Making a bootstrap see the offset charge of a loop of three Josephson junctions

Superconducting islands 1 and 2 and the ground, 0, are joined by the junctions 1–0, 1–2 (area 0.5) and 2–0 (area 0.5). A junction of the default area, 1, has capacitance C and Josephson energy 0.25, in units of e²/2C. A further capacitance C joins 1–2. H = 4(n − g)ᵀc⁻¹(n − g) + V, where c is the capacitance matrix in units of C, nⱼ = −i ∂/∂φⱼ counts Cooper pairs, with no cut-off, the offset charges are g = (0.2, 0), and
  V = −0.25 cos φ₁ − 0.125 cos φ₂ − 0.125 cos(φ₁ − φ₂).
Bound the ground energy E₀.

Bounds, including those on the charging energy, ε and the shift, are rounded outwards (lower ones down, upper ones up). Gaps and percentages come from the printed numbers.

Here c = [2.5, −1.5; −1.5, 2], so the charging energy at g = 0 is (32n₁² + 48n₁n₂ + 40n₂²)/11. With the offsets it is (800n₁² + 1200n₁n₂ + 1000n₂² − 320n₁ − 240n₂ + 32)/275. With uⱼ = exp(iφⱼ), n − g has the same commutators as n, so squares alone can't prove more than the ground energy at g = 0. But charges are integers, which makes each of these products P nonnegative:
  n₁(n₁ − 1), n₂(n₂ − 1), (n₁ + n₂)(n₁ + n₂ − 1), (n₁ − n₂)(n₁ − n₂ − 1)

Subtracting
  0.2n₁(n₁ − 1) + 0.8(n₁ + n₂)(n₁ + n₂ − 1)
leaves the charging energy (525n₁² + 760n₁n₂ + 780n₂² − 45n₁ − 20n₂ + 32)/275, which is at least 0.1125 for all real n. Its offset can only raise the energy, so E₀ ≥ 0.1125 + min ε, where ε is the local energy of any exp F under (105n₁² + 152n₁n₂ + 156n₂²)/55 + V. Take
  F = 0.13 cos φ₁ + 0.05 cos φ₂ + 0.07 cos(φ₁ − φ₂)
  ∂₁F = −0.13 sin φ₁ − 0.07 sin(φ₁ − φ₂)
  ∂₂F = −0.05 sin φ₂ + 0.07 sin(φ₁ − φ₂)
  ε = (−26986 − 7600 cos φ₁ + 13222 cos φ₂ + 17745 cos 2φ₁ + 9880 cos(φ₁ + φ₂) + 5220 cos(φ₁ − φ₂) + 3900 cos 2φ₂ + 5278 cos(2φ₁ − φ₂) + 5600 cos(φ₁ − 2φ₂) + 5341 cos(2φ₁ − 2φ₂))/1100000
A sum of squares proves ε ≥ −0.058, so E₀ ≥ 0.0545. On the charge states (−1, 0), (−1, 1), (0, 0), (1, −1), (1, 0),
  H = [1152/275, −0.0625, −0.125, 0, 0; −0.0625, 712/275, −0.0625, 0, 0; −0.125, −0.0625, 32/275, −0.0625, −0.125; 0, 0, −0.0625, 552/275, −0.0625; 0, 0, −0.125, −0.0625, 512/275],
and the vector (0.03, 0.03, 1, 0.04, 0.07) gives E₀ ≤ 0.0998.

Level L imposes ⟨O†O⟩ ≥ 0 on products of up to L of V's exponentials, or up to L − 1 and one charge, and ⟨O†PO⟩ ≥ 0 on products of up to L − 1. The duals are checked exactly. The gap is the distance to the best upper bound, relative to the shift E₀(g) − E₀(0) ≈ 0.114.

L | free moments | lower bound without P | with P | gap | seconds
1 | 20 | −0.036 | 0.065 | 0.28 | 0.04
2 | 98 | −0.017206 | 0.096747 | 5.8×10⁻⁴ | 0.5
3 | 248 | −0.01717699 | 0.09681261 | 7.9×10⁻⁷ | 11

A trial state with all |nⱼ| ≤ 15 gives E₀ ≤ 0.09681270. At g = 0, the last bound without P and a similar trial state put E₀(0) in [−0.01717699, −0.01717695], so the shift lies in [0.11398956, 0.11398969].

kept at level 2 (selected cases) | lower bound | part of the full gain
no P | −0.0173 | 0%
only ⟨P⟩ ≥ 0 | 0.0904 | 94.5%
only single islands' P | 0.0965 | 99.8%
only P = n₁(n₁ − 1) | 0.0457 | 55.3%
only P = n₂(n₂ − 1) | −0.0173 | 0%
only P = (n₁ + n₂)(n₁ + n₂ − 1) | 0.0874 | 91.8%
everything | 0.0967 | 100%

The last optimum without P has ⟨n⟩ = g, and its least ⟨P⟩ is ⟨(n₁ + n₂)(n₁ + n₂ − 1)⟩ = −0.16, which no integer charge allows.

As the first offset varies:

g₁ | E₀, from level 2 and a trial state
0 | [−0.017206, −0.017176]
0.1 | [0.011345, 0.011389]
0.3 | [0.23767, 0.23780]
0.4 | [0.42777, 0.42799]